Three Coulomb attractions of strengths 2, 6 and 3 between masses 1, 2 and 6

In the 3D continuum (ħ = 1), three particles with masses 1, 2 and 6 have
H = p₁²/2 + p₂²/4 + p₃²/12 − 2/r₁₂ − 6/r₁₃ − 3/r₂₃.
E is the bottom of the spectrum at zero total momentum.

Final and intermediate bounds are rounded outwards (lower ones down, upper ones up), with their coefficients rounded in the safe direction and the minima after the result to the nearest. Gaps come from the printed bounds.

1. Pairs. If the momentum k is conjugate to a separation r, then ak² − g/r is a hydrogen atom, so at least −g²/(4a). A sum of such terms is at least the sum of their minima. If each particle splits its kinetic energy equally among its pairs, they get a = 3/8, 7/24, 1/6, and E ≥ −(4/(3/8) + 36/(7/24) + 9/(1/6))/4 = −1975/42 ≥ −47.03.

2. Pairs at zero total momentum. Each of these momenta is conjugate to its pair's separation, and is squared using p₁ + p₂ + p₃ = 0:
k₁₂ = p₁/2 − p₂/2, k₁₂² = p₁²/2 + p₂²/2 − p₃²/4
k₁₃ = 0.8p₁ − p₃/5, k₁₃² = 0.8p₁² − 0.16p₂² + p₃²/5
k₂₃ = 7p₂/8 − p₃/8, k₂₃² = −7p₁²/64 + 7p₂²/8 + p₃²/8
The kinetic energy is at least 0.216k₁₂² + 0.525k₁₃² + 0.258k₂₃², term by term:
p₁²: (1/2)·0.216 + 0.8·0.525 − (7/64)·0.258 ≤ 1/2
p₂²: (1/2)·0.216 − 0.16·0.525 + (7/8)·0.258 ≤ 1/4
p₃²: −(1/4)·0.216 + 0.2·0.525 + (1/8)·0.258 ≤ 1/12
So E ≥ −(4/0.216 + 36/0.525 + 9/0.258)/4 ≥ −30.50.

3. Local energy. The positive ψ = exp(−4r₁₂/3 − 36r₁₃/7 − 9r₂₃/2) cancels every 1/r, and by Barta's inequality E is at least the least value of
Hψ/ψ = −4/3 − 108/7 − 27/4 − (48/7)·cos θ₁ − 3·cos θ₂ − (27/7)·cos θ₃,
where θᵢ is the triangle's angle at i. With unit vectors eᵢ along the opposite sides, taken round the triangle, Σ wᵢ cos θᵢ = w₁w₂w₃(Σ 1/wᵢ² − |Σ eᵢ/wᵢ|²)/2. Dropping the square leaves ((48/7)·(27/7)/3 + (48/7)·3/(27/7) + (27/7)·3/(48/7))/2 = 37249/4704. So E ≥ −31.44.

4. A trial state. Any state's mean energy bounds E from above. Put r₁₂ = x + y, r₁₃ = x + z, r₂₃ = y + z, with volume r₁₂r₁₃r₂₃ dx dy dz. For the weight exp(−αx − βy − γz), let Π = αβγ. In units of 1/Π³, the overlap (the integral of 1) is 2(α + β + γ)(αβ + αγ + βγ) − 4Π, and the integral of 1/r₁₂ is 2α²β² + (α + β + γ)Π. By parts, ψ = e^(−F) has ⟨p²⟩ = ⟨∇²F⟩/2. Take ψ = exp(−r₁₂/2 − 2r₁₃ − 2r₂₃).
ψ² has (α, β, γ) = (5, 5, 8), Π = 200 and overlap 2·18·105 − 4·200 = 2980. 1/r₁₂ gives 2·25² + 3600 = 4850, 1/r₁₃ gives 2·40² + 3600 = 6800 and 1/r₂₃ gives 2·40² + 3600 = 6800.
Then p₁² gives (1/2)·4850 + 2·6800 = 16025, p₂² gives (1/2)·4850 + 2·6800 = 16025 and p₃² gives 2·6800 + 2·6800 = 27200. The kinetic energy is (1/2)·16025 + (1/4)·16025 + (1/12)·27200 = 171425/12 and the net attraction is 2·4850 + 6·6800 + 3·6800 = 70900.
Multiplying the exponents by λ gives ⟨H⟩ ≤ 4.7938λ² − 23.791λ. At λ ≈ 2.481, E ≤ −23.791²/(4·4.7938) ≤ −29.51.

Result: −30.50 ≤ E ≤ −29.51. Relative to the trial state's total binding, 29.51, the gaps are 59.4% (equal shares), 3.4% (tuned shares) and 6.5% (local energy). A large basis gives −29.54 (uncertified), 0.96 above the lower bound and 0.03 below the upper.

Since ⟨k²⟩ ≥ ⟨1/r⟩², step 2 also shows that the true ground state has Σ a(⟨1/r⟩ − g/(2a))² ≤ 30.50 − 29.51 = 0.99. Hence
⟨1/r₁₂⟩ lies within √(0.99/0.216) of 2/(2·0.216), so between 2.48 and 6.78; the trial state has 4.04.
⟨1/r₁₃⟩ lies within √(0.99/0.525) of 6/(2·0.525), so between 4.34 and 7.09; the trial state has 5.66.
⟨1/r₂₃⟩ lies within √(0.99/0.258) of 3/(2·0.258), so between 3.85 and 7.78; the trial state has 5.66.

Second case. Three particles with masses 1, 2 and 6 have
H = p₁²/2 + p₂²/4 + p₃²/12 − 3/r₁₂ − 2/r₁₃ − 1/r₂₃.

1. Pairs. If each particle splits its kinetic energy equally among its pairs, they get a = 3/8, 7/24, 1/6, and E ≥ −(9/(3/8) + 4/(7/24) + 1/(1/6))/4 = −153/14 ≥ −10.929.

2. Pairs at zero total momentum.
k₁₂ = 0.57p₁ − 0.43p₂, k₁₂² = 0.57p₁² + 0.43p₂² − 0.2451p₃²
k₁₃ = 0.6p₁ − 0.4p₃, k₁₃² = 0.6p₁² − 0.24p₂² + 0.4p₃²
k₂₃ = p₂/2 − p₃/2, k₂₃² = −p₁²/4 + p₂²/2 + p₃²/2
The kinetic energy is at least 0.58k₁₂² + 0.352k₁₃² + 0.169k₂₃², term by term:
p₁²: 0.57·0.58 + 0.6·0.352 − (1/4)·0.169 ≤ 1/2
p₂²: 0.43·0.58 − 0.24·0.352 + (1/2)·0.169 ≤ 1/4
p₃²: −0.2451·0.58 + 0.4·0.352 + (1/2)·0.169 ≤ 1/12
So E ≥ −(9/0.58 + 4/0.352 + 1/0.169)/4 ≥ −8.200.

3. Local energy. The positive ψ = exp(−2r₁₂ − 12r₁₃/7 − 3r₂₃/2) cancels every 1/r, and by Barta's inequality E is at least the least value of
Hψ/ψ = −3 − 12/7 − 3/4 − (24/7)·cos θ₁ − (3/2)·cos θ₂ − (3/7)·cos θ₃,
where θᵢ is the triangle's angle at i. With unit vectors eᵢ along the opposite sides, taken round the triangle, Σ wᵢ cos θᵢ = w₁w₂w₃(Σ 1/wᵢ² − |Σ eᵢ/wᵢ|²)/2. Here that vector's length is at least 7/3 − 7/24 − 2/3 ≥ 0, so the cosine terms are largest on a line with particle 3 in the middle, where they give 24/7 + 3/2 − 3/7 = 9/2. So E ≥ −9.965.

4. A trial state. Take ψ = exp(−2r₁₂ − 2r₁₃ − 5r₂₃/2).
ψ² has (α, β, γ) = (8, 9, 9), Π = 648 and overlap 2·26·225 − 4·648 = 9108. 1/r₁₂ gives 2·72² + 16848 = 27216, 1/r₁₃ gives 2·72² + 16848 = 27216 and 1/r₂₃ gives 2·81² + 16848 = 29970.
Then p₁² gives 2·27216 + 2·27216 = 108864, p₂² gives 2·27216 + (5/2)·29970 = 129357 and p₃² gives 2·27216 + (5/2)·29970 = 129357. The kinetic energy is (1/2)·108864 + (1/4)·129357 + (1/12)·129357 = 97551 and the net attraction is 3·27216 + 2·27216 + 29970 = 166050.
Multiplying the exponents by λ gives ⟨H⟩ ≤ 10.711λ² − 18.231λ. At λ ≈ 0.8510, E ≤ −18.231²/(4·10.711) ≤ −7.757.

Result: −8.200 ≤ E ≤ −7.757. Relative to the trial state's total binding, 7.757, the gaps are 40.9% (equal shares), 5.7% (tuned shares) and 28.5% (local energy). A large basis gives −7.801 (uncertified).

Since ⟨k²⟩ ≥ ⟨1/r⟩², step 2 also shows that the true ground state has Σ a(⟨1/r⟩ − g/(2a))² ≤ 8.200 − 7.757 = 0.443. Hence
⟨1/r₁₂⟩ lies within √(0.443/0.58) of 3/(2·0.58), so between 1.71 and 3.47; the trial state has 2.54.
⟨1/r₁₃⟩ lies within √(0.443/0.352) of 2/(2·0.352), so between 1.71 and 3.97; the trial state has 2.54.
⟨1/r₂₃⟩ lies within √(0.443/0.169) of 1/(2·0.169), so between 1.33 and 4.58; the trial state has 2.80.

Third case. Three particles with masses 1, 2 and 6 have
H = p₁²/2 + p₂²/4 + p₃²/12 − 3/r₁₂ − 6/r₁₃ − 4/r₂₃.

1. Pairs. If each particle splits its kinetic energy equally among its pairs, they get a = 3/8, 7/24, 1/6, and E ≥ −(9/(3/8) + 36/(7/24) + 16/(1/6))/4 = −426/7 ≥ −60.86.

2. Pairs at zero total momentum.
k₁₂ = 0.6p₁ − 0.4p₂, k₁₂² = 0.6p₁² + 0.4p₂² − 0.24p₃²
k₁₃ = 0.8p₁ − p₃/5, k₁₃² = 0.8p₁² − 0.16p₂² + p₃²/5
k₂₃ = 0.8p₂ − p₃/5, k₂₃² = −0.16p₁² + 0.8p₂² + p₃²/5
The kinetic energy is at least 0.273k₁₂² + 0.474k₁₃² + 0.27k₂₃², term by term:
p₁²: 0.6·0.273 + 0.8·0.474 − 0.16·0.27 ≤ 1/2
p₂²: 0.4·0.273 − 0.16·0.474 + 0.8·0.27 ≤ 1/4
p₃²: −0.24·0.273 + 0.2·0.474 + 0.2·0.27 ≤ 1/12
So E ≥ −(9/0.273 + 36/0.474 + 16/0.27)/4 ≥ −42.05.

3. Local energy. The positive ψ = exp(−2r₁₂ − 36r₁₃/7 − 6r₂₃) cancels every 1/r, and by Barta's inequality E is at least the least value of
Hψ/ψ = −3 − 108/7 − 12 − (72/7)·cos θ₁ − 6·cos θ₂ − (36/7)·cos θ₃,
where θᵢ is the triangle's angle at i. Dropping the square leaves ((72/7)·6/(36/7) + (72/7)·(36/7)/6 + 6·(36/7)/(72/7))/2 = 1167/98. So E ≥ −42.34.

4. A trial state. Take ψ = exp(−r₁₂ − 5r₁₃/2 − 3r₂₃).
ψ² has (α, β, γ) = (7, 8, 11), Π = 616 and overlap 2·26·221 − 4·616 = 9028. 1/r₁₂ gives 2·56² + 16016 = 22288, 1/r₁₃ gives 2·77² + 16016 = 27874 and 1/r₂₃ gives 2·88² + 16016 = 31504.
Then p₁² gives 22288 + (5/2)·27874 = 91973, p₂² gives 22288 + 3·31504 = 116800 and p₃² gives (5/2)·27874 + 3·31504 = 164197. The kinetic energy is (1/2)·91973 + (1/4)·116800 + (1/12)·164197 = 1066435/12 and the net attraction is 3·22288 + 6·27874 + 4·31504 = 360124.
Multiplying the exponents by λ gives ⟨H⟩ ≤ 9.8438λ² − 39.889λ. At λ ≈ 2.026, E ≤ −39.889²/(4·9.8438) ≤ −40.40.

Result: −42.05 ≤ E ≤ −40.40. Relative to the trial state's total binding, 40.40, the gaps are 50.6% (equal shares), 4.1% (tuned shares) and 4.8% (local energy). A large basis gives −40.48 (uncertified).

In the trial state at λ = 2.026, ⟨p₁²⟩ ≈ 41.817, ⟨p₂²⟩ ≈ 53.104 and ⟨p₃²⟩ ≈ 74.654. The pair terms of step 2 then average:
12: 0.273·28.415 − 3·5.0017 ≈ −7.25, against the minimum −8.24
13: 0.474·39.888 − 6·6.2553 ≈ −18.62, against the minimum −18.99
23: 0.27·50.723 − 4·7.0699 ≈ −14.58, against the minimum −14.81